At which order in the interaction does each density-matrix bound fail? 1H-tetrazole (CH₂N₄), (8e, 8o)

The model geometry is planar Cs, with these bond lengths in Å: C–N1 1.30; C–N4 1.35; N1–N2 1.33; N2–N3 1.26; N3–N4 1.34; C–H1 1.07; N4–H2 1.01. Angles: N1–C–N4 108°, N3–N4–C 107°, H1–C–N4 125°, H2–N4–C 131°. H is the Coulomb Hamiltonian of 8 electrons in the 8 active orbitals of a ¹A′ CASSCF/def2-SVP solution, with 14 inner orbitals (13 a′, 1 a″) kept full. The orbitals listed are the canonical Hartree–Fock orbitals of this H. This finite model is defined by its integrals in double precision, and its lower bounds say nothing about the continuum.

Orbitals (Cs labels; main atomic weights):
1 (a′): σ(C–N4); N4 2p 45%, C 2p 32%
2 (a′): σ(N1–N2); N1/N2 2p 87%
3 (a″): π(N1–N2); N2 2p 42%, N1 2p 40%
4 (a″): π(C–N1, N2–N3); C 2p 34%, N3 2p 33%, N1 2p 19%
5 (a″): π*(N–N, C–N); N3 2p 34%, C 2p 25%, N2 2p 18%
6 (a″): π*(C–N1, N1–N2); N1 2p 38%, N2 2p 26%, C 2p 25%
7 (a′): σ*(N1–N2, C–N4); N2 2p 24%, N1 2p 20%, C 2p 11%
8 (a′): σ*(N1–N2, C–N4); C 2p 25%, N1 2p 16%, N4 2p 15%

The determinant Φ with occupations |22220000⟩ lies at −256.5478 hartree. E is H's lowest singlet eigenvalue, in millihartree (mEh) from there, and −E will be called the correlation energy. Now let F be Φ's Fock operator and H(λ) = F + λ(H − F), with integrals again in double precision. E(λ) is its lowest singlet eigenvalue minus ⟨Φ|H(λ)|Φ⟩. How do the lower bounds on E(λ)/λ² depend on λ?

Energy bounds are rounded outwards (lower ones down, upper ones up). The gaps and percentages that follow come from the printed numbers.

⟨H⟩ is linear in the one- and two-electron density matrices (the moments), so its minimum under conditions that every state obeys is a lower bound, here certified in interval arithmetic. The minimizing moments are called the optimum. With annihilators a, occupations n = a†a and their total N, ⟨B†B⟩ ≥ 0 for any linear combination B of monomials aa (D), a†a† (Q) or a†a (G). For aaa (T1) or a†aa (T2), the three-electron terms cancel in ⟨B†B + BB†⟩ ≥ 0. The moments are spin-invariant, and obey the sum rules ⟨X(N − 8)⟩ = ⟨XS_z⟩ = 0 for X = 1 or a†a.

The orbital energies are −886, −816, −528, −425, 192, 286, 729, 852 mEh. As λ → 0, E/λ² tends to the MP2 energy. In it, moving electrons i,j → a,b gives −c(x² + y² − xy)/Δ, with the repulsion integrals x = (i,a|j,b) and y = (i,b|j,a), the rise Δ in orbital energies, and c = 1, 2 or 4 orderings of the indices. The largest terms are:
2,3 → 6,7: (2,6|3,7) = 14 and (2,7|3,6) = 88, so −4×(14² + 88² − 14×88)/2359 = −11.4
3,4 → 5,6: (3,5|4,6) = −63 and (3,6|4,5) = −20, so −4×(63² + 20² − 63×20)/1431 = −8.7
4,4 → 5,5: (4,5|4,5) = 93, so −93²/1234 = −7.0
3,3 → 6,6: (3,6|3,6) = 103, so −103²/1628 = −6.5
2,3 → 6,8: (2,6|3,8) = −10 and (2,8|3,6) = −66, so −4×(10² + 66² − 10×66)/2482 = −6.1
2,2 → 7,7: (2,7|2,7) = 133, so −133²/3090 = −5.7
4,4 → 6,6: (4,6|4,6) = 87, so −87²/1422 = −5.3
From unrounded integrals, all terms add up to −80.61 (uncertified).

Bounds on E/λ², from above by the numerically exact full-CI state Ψ, with each gap as a share of that correlation energy. Pauli caps each spin orbital at one electron, and – was not solved.
λ | weight of Φ | upper | D+Pauli | DQ | DG | DQG | DQG+T1 | DQG+T1+T2
1/32 | 0.99996 | −81.25 | −83235 (102343%) | −418 (414%) | −93.45 (15%) | −91.41 (13%) | −83.67 (3.0%) | –
1/16 | 0.99984 | −81.92 | −41904 (51052%) | −416 (408%) | −94.22 (15%) | −92.18 (13%) | −84.33 (2.9%) | –
1/8 | 0.9993 | −83.2955 | −21235 (25394%) | −413 (396%) | −95.83 (15%) | −93.77 (13%) | −85.70 (2.9%) | −83.2983 (0.0034%)
1/4 | 0.9971 | −86.2241 | −10895 (12536%) | −409 (374%) | −99.30 (15%) | −97.22 (13%) | −88.67 (2.8%) | −86.2383 (0.016%)
1/2 | 0.9860 | −92.9617 | −5710 (6042%) | −410 (341%) | −107.41 (16%) | −105.26 (13%) | −95.66 (2.9%) | −93.0475 (0.092%)
1 | 0.914 | −111.925 | −3127 (2694%) | −1054 (842%) | −130.13 (16%) | −128.04 (14%) | −116.22 (3.8%) | −112.568 (0.57%)
2 | 0.024 | −218.034 | −2082 (855%) | −1706 (682%) | −232.10 (6.5%) | −230.20 (5.6%) | −222.27 (1.9%) | −219.414 (0.63%)
−1/2 | 0.9921 | −71.8014 | −8273 (11422%) | −492 (585%) | −83.01 (16%) | −81.41 (13%) | −74.56 (3.8%) | −71.8424 (0.057%)
−1 | 0.973 | −65.373 | −4868 (7346%) | −1862 (2748%) | −77.17 (18%) | −75.78 (16%) | −68.92 (5.4%) | −65.605 (0.35%)
seconds at λ = 1 | – | – | 0.1 | 0.1 | 0.2 | 0.3 | 0.7 | 5.5

If a gap in E goes as λᵖ, then doubling λ multiplies the gap in E/λ² by 2ᵖ⁻².
conditions | λ | p
D+Pauli | 1/32 to 1/16 | 2 + log₂(41822.08/83153.75) = 1.0
DQ | 1/32 to 1/16 | 2 + log₂(334.08/336.75) = 2.0
DG | 1/32 to 1/16 | 2 + log₂(12.30/12.20) = 2.0
DQG | 1/32 to 1/16 | 2 + log₂(10.26/10.16) = 2.0
DQG+T1 | 1/32 to 1/16 | 2 + log₂(2.41/2.42) = 2.0
DQG+T1+T2 | 1/8 to 1/4 | 2 + log₂(0.0142/0.0028) = 4.3
To judge by these couplings: D+Pauli fails already at first order; DQ, DG, DQG and DQG+T1 get the second-order (MP2) term wrong; DQG+T1+T2 has an error that falls much faster than λ².

An eigenvalue is the least value of a condition's mean square over B with coefficients of norm 1. These are uncertified, like the moments below (– if above −10⁻⁵).
λ | 1/8 | 1/4 | 1/2 | 1 | 2 | −1/2 | −1
G at the DQ optimum | −0.017 | −0.066 | −0.26 | −3.0 | −3.0 | −0.27 | −3.0
T1 at the DQG optimum | −0.00009 | −0.00038 | −0.0017 | −0.0099 | −0.081 | −0.00087 | −0.0028
T2 at the DQG optimum | −0.00017 | −0.00072 | −0.0034 | −0.020 | −0.13 | −0.0017 | −0.0048

At λ = 1/4, the DQ optimum violates G, for example on orbital 1 [σ(C–N4)]. For B = a†₁↑a₁↓, B†B = (1−n₁↑)n₁↓ = n₁↓ − n₁↑n₁↓ has the rounded mean 0.000 in Ψ, but −0.003 in that optimum.

At λ = 1/4, the DQG optimum violates T1, for example on orbitals 3 [π(N1–N2)], 4 [π(C–N1, N2–N3)], 5 [π*(N–N, C–N)] and 6 [π*(C–N1, N1–N2)]. Take B₁ = a₆↑a₄↓a₃↑ and B₂ = a₅↑a₃↓a₃↑ (braces are anticommutators).
rounded mean of | Ψ | DQG
{B₁†, B₁} = n₃↑n₄↓n₆↑ + (1−n₃↑)(1−n₄↓)(1−n₆↑) = 1 − n₃↑ − n₄↓ − n₆↑ + n₃↑n₄↓ + n₃↑n₆↑ + n₄↓n₆↑ | 0.00038 | 0.00034
{B₂†, B₂} = n₃↑n₃↓n₅↑ + (1−n₃↑)(1−n₃↓)(1−n₅↑) | 0.00081 | 0.00027
{B₁†, B₂} = [n₃↑ + (1−n₃↑)]a†₄↓a†₆↑a₅↑a₃↓ = a†₄↓a†₆↑a₅↑a₃↓ | 0.00050 | 0.00048
In the last column the cross term's size exceeds the Cauchy–Schwarz limit √(0.00034×0.00027) = 0.00030. For B = B₁ − B₂, ⟨B†B + BB†⟩ = 0.00034 + 0.00027 − 2×0.00048 = −0.00035, against 0.00019 in Ψ.

At λ = 1/4, the DQG optimum violates T2, for example on orbitals 3 [π(N1–N2)], 4 [π(C–N1, N2–N3)], 5 [π*(N–N, C–N)] and 6 [π*(C–N1, N1–N2)]. Take B₁ = a†₄↓a₅↑a₄↑ and B₂ = a†₃↓a₆↑a₄↑.
rounded mean of | Ψ | DQG
{B₁†, B₁} = n₄↑(1−n₄↓)n₅↑ + (1−n₄↑)n₄↓(1−n₅↑) = n₄↓ − n₄↑n₄↓ + n₄↑n₅↑ − n₄↓n₅↑ | 0.00038 | 0.00034
{B₂†, B₂} = (1−n₃↓)n₄↑n₆↑ + n₃↓(1−n₄↑)(1−n₆↑) | 0.00081 | 0.00024
{B₁†, B₂} = −[n₄↑ + (1−n₄↑)]a†₃↓a†₅↑a₆↑a₄↓ = −a†₃↓a†₅↑a₆↑a₄↓ | −0.00050 | −0.00048
In the last column the cross term's size exceeds the Cauchy–Schwarz limit √(0.00034×0.00024) = 0.00029. For B = B₁ + B₂, ⟨B†B + BB†⟩ = 0.00034 + 0.00024 − 2×0.00048 = −0.00038, against 0.00019 in Ψ.

At λ = 2, the DQ optimum violates G, for example on orbitals 1 [σ(C–N4)], 2 [σ(N1–N2)] and 7 [σ*(N1–N2, C–N4)]. Take B₁ = a†₁↑a₇↓ and B₂ = a†₁↑a₂↓.
rounded mean of | Ψ | DQ
B₁†B₁ = (1−n₁↑)n₇↓ = n₇↓ − n₁↑n₇↓ | 0.036 | 0.156
B₂†B₂ = (1−n₁↑)n₂↓ = n₂↓ − n₁↑n₂↓ | 0.064 | −0.072
B₁†B₂ = (1 − n₁↑)a†₇↓a₂↓ | −0.001 | 0.440
The last column's −0.072 for B₂ is already impossible, and the cross term makes it worse. For B = B₁ − B₂, ⟨B†B⟩ = 0.156 − 0.072 − 2×0.440 = −0.796, against 0.102 in Ψ.

At λ = −1, the DG optimum violates Q, for example on orbitals 3 [π(N1–N2)], 4 [π(C–N1, N2–N3)], 5 [π*(N–N, C–N)] and 6 [π*(C–N1, N1–N2)]. Take B₁ = a†₅↑a†₅↓, B₂ = a†₆↑a†₆↓, B₃ = a†₄↑a†₄↓ and B₄ = a†₃↑a†₃↓.
rounded mean of | Ψ | DG
B₁†B₁ = (1−n₅↑)(1−n₅↓) = 1 − n₅↑ − n₅↓ + n₅↑n₅↓ | 0.9897 | 0.9877
B₂†B₂ = (1−n₆↑)(1−n₆↓) = 1 − n₆↑ − n₆↓ + n₆↑n₆↓ | 0.9855 | 0.9848
B₃†B₃ = (1−n₄↑)(1−n₄↓) = 1 − n₄↑ − n₄↓ + n₄↑n₄↓ | 0.0059 | 0.0071
B₄†B₄ = (1−n₃↑)(1−n₃↓) = 1 − n₃↑ − n₃↓ + n₃↑n₃↓ | 0.0049 | 0.0053
B₁†B₂ = a₅↓a₅↑a†₆↑a†₆↓ = a†₆↑a†₆↓a₅↓a₅↑ | 0.0051 | 0.0072
B₁†B₃ = a₅↓a₅↑a†₄↑a†₄↓ = a†₄↑a†₄↓a₅↓a₅↑ | 0.0572 | 0.0650
B₁†B₄ = a₅↓a₅↑a†₃↑a†₃↓ = a†₃↑a†₃↓a₅↓a₅↑ | 0.0428 | 0.0560
B₂†B₃ = a₆↓a₆↑a†₄↑a†₄↓ = a†₄↑a†₄↓a₆↓a₆↑ | 0.0499 | 0.0647
B₂†B₄ = a₆↓a₆↑a†₃↑a†₃↓ = a†₃↑a†₃↓a₆↓a₆↑ | 0.0533 | 0.0532
B₃†B₄ = a₄↓a₄↑a†₃↑a†₃↓ = a†₃↑a†₃↓a₄↓a₄↑ | 0.0052 | 0.0024
For B = B₁ + B₂ − 6B₃ − 6B₄, the last column gives ⟨B†B⟩ = 0.9877 + 0.9848 + 36×0.0071 + 36×0.0053 + 2×0.0072 − 12×0.0650 − 12×0.0560 − 12×0.0647 − 12×0.0532 + 72×0.0024 = −0.2607, against 0.3102 in Ψ.

The DQ gap is 52 times the DG gap with repulsion (λ = 1), and 152 times it with attraction (λ = −1).